Weighted clusters for the mixed-field Ising antiferromagnet on the stacked Union Jack lattice, J = (1, 1, 1, 1), g = 6, h = 4

Spins 1/2 with Pauli matrices X, Y, Z sit on the infinite stacked Union Jack lattice (identical layers directly above each other). Its 3D cell has two sites (A, B), and A(1,0,0) is A shifted by (1,0,0) cells. Each cell's eight bonds form four symmetry classes:
class 1, J₁ = 1: A–A(1,0,0), A–A(0,1,0) (in a layer, making sheets)
class 2, J₂ = 1: A–B, A–B(1,0,0), A–B(0,−1,0), A–B(1,−1,0) (in a layer, making sheets)
class 3, J₃ = 1: A–A(0,0,1) (between layers, making chains)
class 4, J₄ = 1: B–B(0,0,1) (between layers, making chains)
H = Σ J ZᵢZⱼ − h Σ Xᵢ − g Σ Zᵢ counts each bond once, with g = 6 and h = 4. Bound the ground-state energy per site, e.

Bounds are rounded outwards (lower ones down, upper ones up). Gaps and percentages come from the printed numbers.

Let z₁, z₂, z₃, z₄ be the means of ⟨ZZ⟩ over each class, x(A), x(B) those of ⟨X⟩ over each letter's sites and m(A), m(B) those of ⟨Z⟩ over each letter's sites. Then e = z₁ + 2z₂ + 0.5 z₃ + 0.5 z₄ − 2x(A) − 2x(B) − 3m(A) − 3m(B). A site's X term anticommutes with its half of its bonds plus its Z term, of norm 11 at an A site and 9 at a B site. Their squares add, so e ≥ −(1/2)√(4² + 11²) − (1/2)√(4² + 9²) ≥ −10.7768.

Any state bounds e from above. These repeat a unit along the given cell vectors, perhaps with commuting or disjoint gates on top, so that interval arithmetic can evaluate them on the infinite lattice.
optimized unit | repeated by | e ≤
four unentangled spins | (1,0,1) (1,0,−1) (0,1,1) | −5.6011
four spins with 16 commuting gates exp(−iθSᶻSᶻ), one a bond, in local axes | (1,0,1) (1,0,−1) (0,1,1) | −5.6658
one 16-site cluster | (2,0,0) (0,2,0) (0,0,2) | −5.6351
one 16-site cluster joined by four 4-site gates | (1,1,0) (1,−1,2) (1,−1,−2) | −5.6554

For Anderson's cluster bound, spread one cell's total couplings, 2 for z₁, 4 for z₂, 1 for z₃, 1 for z₄, −4 for x(A), −4 for x(B), −6 for m(A) and −6 for m(B), over the matching terms in a cluster, to make an operator W. Averaged over its symmetry copies, ⟨W⟩ = 2e in the ground state, so e ≥ λ/2 for its lowest eigenvalue λ. The weights can be tuned, and other terms added with weights that cancel over equivalent places, since neither changes that average. These are five of 32 clusters tried with tuned weights, each the best trade-off of bound and simplicity in its size range, except II, picked as a weaker contrast:
I, a class-4 bond with five of its ten neighbours: B, B(0,0,1), A(−1,1,0), A(−1,0,0), A(0,1,0), A, A(−1,1,1)
II, a square with four of its 28 neighbours: A, A(1,0,0), A(1,0,1), A(0,0,1), B(1,0,0), B(1,−1,0), B(1,0,1), B(1,−1,1)
III, a class-2 bond with seven of its twelve neighbours: A, B, A(−1,1,0), A(−1,0,0), A(0,1,0), A(0,0,1), A(0,0,−1), B(0,0,1), B(0,0,−1)
IV, a class-4 bond with eight of its ten neighbours: B, B(0,0,1), A, A(−1,0,0), A(0,1,0), A(0,0,1), A(−1,1,0), A(−1,0,1), A(0,1,1), A(−1,1,1)
V, a triangle with ten of its 17 neighbours: A, B, A(0,1,0), A(−1,0,0), A(−1,1,0), B(0,0,1), B(0,0,−1), A(0,0,1), A(0,0,−1), A(0,1,1), A(0,1,−1), A(1,0,0), A(1,1,0)

The table has certified lower bounds on e, with the number of free weights in brackets. The gap is from a row's best bound to the best trial state's energy, relative to that energy's magnitude, 5.6658.
cluster | sites | bonds by class | equal weights | tuned weights | added pair terms | added three-site terms | gap | seconds
I | 7 | 4+5+1+1 | −5.9761 | −5.8127 (12) | −5.7971 (53) | not run | 2.3% | 0.5
II | 8 | 2+8+2+2 | −5.8650 | none free | none free | none free | 3.5% | <0.1
III | 9 | 4+6+2+2 | −6.0787 | −5.7806 (12) | −5.7721 (53) | not run | 1.9% | 3
IV | 10 | 8+8+4+1 | −5.7788 | none free | none free | none free | 2.0% | 0.2
V | 13 | 9+8+4+2 | −5.9735 | −5.7485 (15) | −5.7349 (77) | not run | 1.2% | 58
On V, tuned weights close 73% of the gap from −5.9735 and added pair terms 4.4%. The 7 sites of I beat the 8 of II by 0.0679.

Number the sites of IV from 1 to 10. Equal weights put 0.25 for z₁ on 3–4, 3–5, 4–7, 5–7, 6–8, 6–9, 8–10, 9–10; 0.5 for z₂ on 1–3, 1–4, 1–5, 1–7, 2–6, 2–8, 2–9, 2–10; 0.25 for z₃ on 3–6, 4–8, 5–9, 7–10; 1 for z₄ on 1–2; −0.5 for x(A) on 3, 4, 5, 6, 7, 8, 9, 10; −2 for x(B) on 1, 2; −0.75 for m(A) on 3, 4, 5, 6, 7, 8, 9, 10; −3 for m(B) on 1, 2. Interval Cholesky factorization proves W ≥ −11.5576, so e ≥ −5.7788.

The best lower bound is the table's entry for V with added pair terms, whose certificate isn't printed. So −5.7349 ≤ e ≤ −5.6658, which is 0.0647 to 0.1338 below the unentangled state's −5.6011. Diagonalizing 14 sites with periods (1,1,−2) (1,0,2) (1,−1,−1) gives an uncertified −5.6438, which the upper bound rules out for the infinite lattice.
uncertified mean | optimum of cluster V | best trial state | difference × coefficient in e
z₁ | −0.1463 | −0.1532 | −0.0069
z₂ | 0.1113 | 0.1363 | 0.0500
z₃ | −0.1499 | −0.1593 | −0.0047
z₄ | 0.3524 | 0.3894 | 0.0185
x(A) | 0.8561 | 0.8334 | 0.0454
x(B) | 0.7525 | 0.7525 | 0.0000
m(A) | 0.2721 | 0.2644 | 0.0231
m(B) | 0.6263 | 0.6451 | −0.0564
The last column adds up to 0.0690, which differs from cluster V's gap of 0.0691 owing to rounding.

Reusing cluster IV, without added terms, at other values of h gives these bounds, beside some of its uncertified means:
h | e ≥ | x(A) | x(B)
1 | −4.1096 | 0.19 | 0.25
2 | −4.4420 | 0.43 | 0.47
3 | −5.0190 | 0.73 | 0.65
5 | −6.6123 | 0.90 | 0.81
6 | −7.4814 | 0.92 | 0.84
8 | −9.2811 | 0.94 | 0.89
Used as a trial state at another h, the original ground state has energy e + (−0.5 x(A) − 0.5 x(B))(h − 4), which can't be below that row's bound. Since e ≤ −5.6658, h = 8 gives 0.5 x(A) + 0.5 x(B) ≤ (−9.2811 + 5.6658)/(−4) ≤ 0.904 and h = 3 gives 0.5 x(A) + 0.5 x(B) ≥ (−5.0190 + 5.6658)/1 ≥ 0.646.